Ground-state phase diagram of the lattice gas on the cubic lattice of linked octahedra

The infinite cubic lattice of linked octahedra consists of the integer points (x, y, z) with exactly two coordinates divisible by 3, with metric R² = x² + y² + z². Each site has an occupation n = 0 or 1, and H = Σ V nᵢnⱼ + Σ W nᵢnⱼnₖ − Σ μ nᵢ, counting each pair once, with couplings labelled by symmetry class. W acts on every image of the equilateral triangle (1,0,0), (0,1,0), (0,0,1) (4/3 per site).

class | R² | example | pairs per site
1 | 1 | (1,0,0) to (2,0,0) | 1/2
2 | 2 | (1,0,0) to (0,1,0) | 2

Bound the ground-state energy per site, E₀, for all real V₁, V₂, W and μ.

With spatial averages θ = ⟨n⟩, P = ⟨nᵢnⱼ⟩ and T = ⟨nᵢnⱼnₖ⟩, the energy per site is E = −μθ + (1/2)V₁P₁ + 2V₂P₂ + (4/3)WT. An inequality that holds in every state of a small cluster can be averaged over all the cluster's symmetry images. That makes it a linear constraint on these moments in any configuration, periodic or not. Below, a, b, c, … are the values on a cluster's sites, in order, and brackets give the classes of their pairs.

On the pair a (1,0,0), b (2,0,0) [in class 1], L₁ = ⟨b(1−a)⟩ = θ − P₁ ≥ 0.
On the sites of L₁, L₂ = ⟨(1−a)(1−b)⟩ = 1 − 2θ + P₁ ≥ 0.
On the equilateral triangle a (1,0,0), b (0,1,0), c (0,0,1) [all pairs in class 2; abc in T], ⟨ab(1−c) + ac(1−b) + bc(1−a)⟩ = 3P₂ − 3T, so L₃ = P₂ − T ≥ 0.
On the sites of L₃, ⟨a(1−b)(1−c) + b(1−a)(1−c) + c(1−a)(1−b)⟩ = 3θ − 6P₂ + 3T, so L₄ = θ − 2P₂ + T ≥ 0.
On the sites of L₃, L₅ = ⟨(1−a)(1−b)(1−c)⟩ = 1 − 3θ + 3P₂ − T ≥ 0.

These, with the obvious P₁ ≥ 0 and T ≥ 0, enclose a polytope with 10 vertices. As E is linear, its least value at a vertex bounds E₀ from below.

vertex | k with Lₖ = 0 | θ | P₁ | P₂ | T | E
I | 1, 2, 3, 4, 5 | 1 | 1 | 1 | 1 | (3V₁ + 12V₂ + 8W − 6μ)/6
II | 1, 4, 5 | 2/3 | 2/3 | 1/3 | 0 | (V₁ + 2V₂ − 2μ)/3
III | 1, 3, 5 | 1/3 | 1/3 | 0 | 0 | (V₁ − 2μ)/6
IV | 1, 3, 4 | 0 | 0 | 0 | 0 | 0
V | 2, 4, 5 | 2/3 | 1/3 | 1/3 | 0 | (V₁ + 4V₂ − 4μ)/6
VI | 2, 3, 4 | 1/2 | 0 | 1/2 | 1/2 | (6V₂ + 4W − 3μ)/6
VII | 2, 5 | 1/2 | 0 | 1/6 | 0 | (2V₂ − 3μ)/6
VIII | 3, 5 | 1/3 | 0 | 0 | 0 | −μ/3
IX | 2, 3, 5 | 1/2 | 0 | 1/4 | 1/4 | (3V₂ + 2W − 3μ)/6
X | 2, 4 | 1/2 | 0 | 1/4 | 0 | (V₂ − μ)/2

Periodic structures realize these:
I: the full lattice.
II: vacancies only where y ≡ 1, 2 mod 3 (6-site cell, space group P4/mmm).
III: particles only where z ≡ 1, 2 mod 3 (6-site cell, space group P4/mmm).
IV: the empty lattice.
V: vacancies only at (0,0,−1), (2,0,0), (0,0,1), (1,0,3), with periods (3,3,0), (3,0,3), (0,3,3) (12-site cell, space group I4/mcm).
VI: particles only where x + y + z ≡ 0 mod 2 (12-site cell, space group Fm-3m).
VII: particles only where x + y + 3z ≡ 0, 1, 5 mod 6 (12-site cell, space group I4/mmm).
VIII: particles only at (0,0,−1), (0,2,0), (0,0,1), (0,1,3), with periods (3,3,0), (3,0,3), (0,3,3) (12-site cell, space group I4/mcm).
IX: particles only at (0,0,−1), (0,−1,0), (−1,0,0), (1,0,0), (0,1,0), (3,2,0), (1,3,0), (0,0,1), (3,0,1), (0,3,2), (2,0,3), (0,1,3), with periods (3,3,3), (3,−3,3), (−3,3,3) (24-site cell, space group Im-3).
X: particles only at (0,0,−1), (0,−1,0), (2,0,0), (4,0,0), (0,1,0), (3,1,0), (1,3,0), (0,0,1), (0,3,1), (3,0,2), (2,0,3), (0,2,3), with periods (3,3,3), (3,−3,3), (−3,3,3) (24-site cell, space group Im-3).

As all 10 are realized, the bound is always exact. A realized vertex is a ground state wherever no adjacent vertex (in brackets) is lower, for example:
VIII: V₁ ≥ 0 (III), μ ≥ 0 (IV), 2V₂ ≥ μ (VII), 3V₂ + 2W ≥ μ (IX).
IX: V₁ + 3V₂ + 2W ≥ μ (I), 3V₂ + 2W ≥ 0 (VI), V₂ + 2W ≤ 0 (VII), μ ≥ 3V₂ + 2W (VIII).
X: μ ≥ V₂ (IV), V₁ + V₂ ≥ μ (V), 3V₂ + 4W ≥ 0 (VI), V₂ ≤ 0 (VII).

The last table starts from the box in which each moment has its own range, and admits the Lₖ by cluster size. It counts the region's vertices and those that a structure realizes. The searches whose results were kept took 0.02 s, with candidate clusters and inequalities already listed.

inequalities | vertices | realized | relative volume
none | 16 | 2 | 148
up to 2 sites | 12 | 2 | 37.0
up to 3 sites | 10 | 10 | 1.00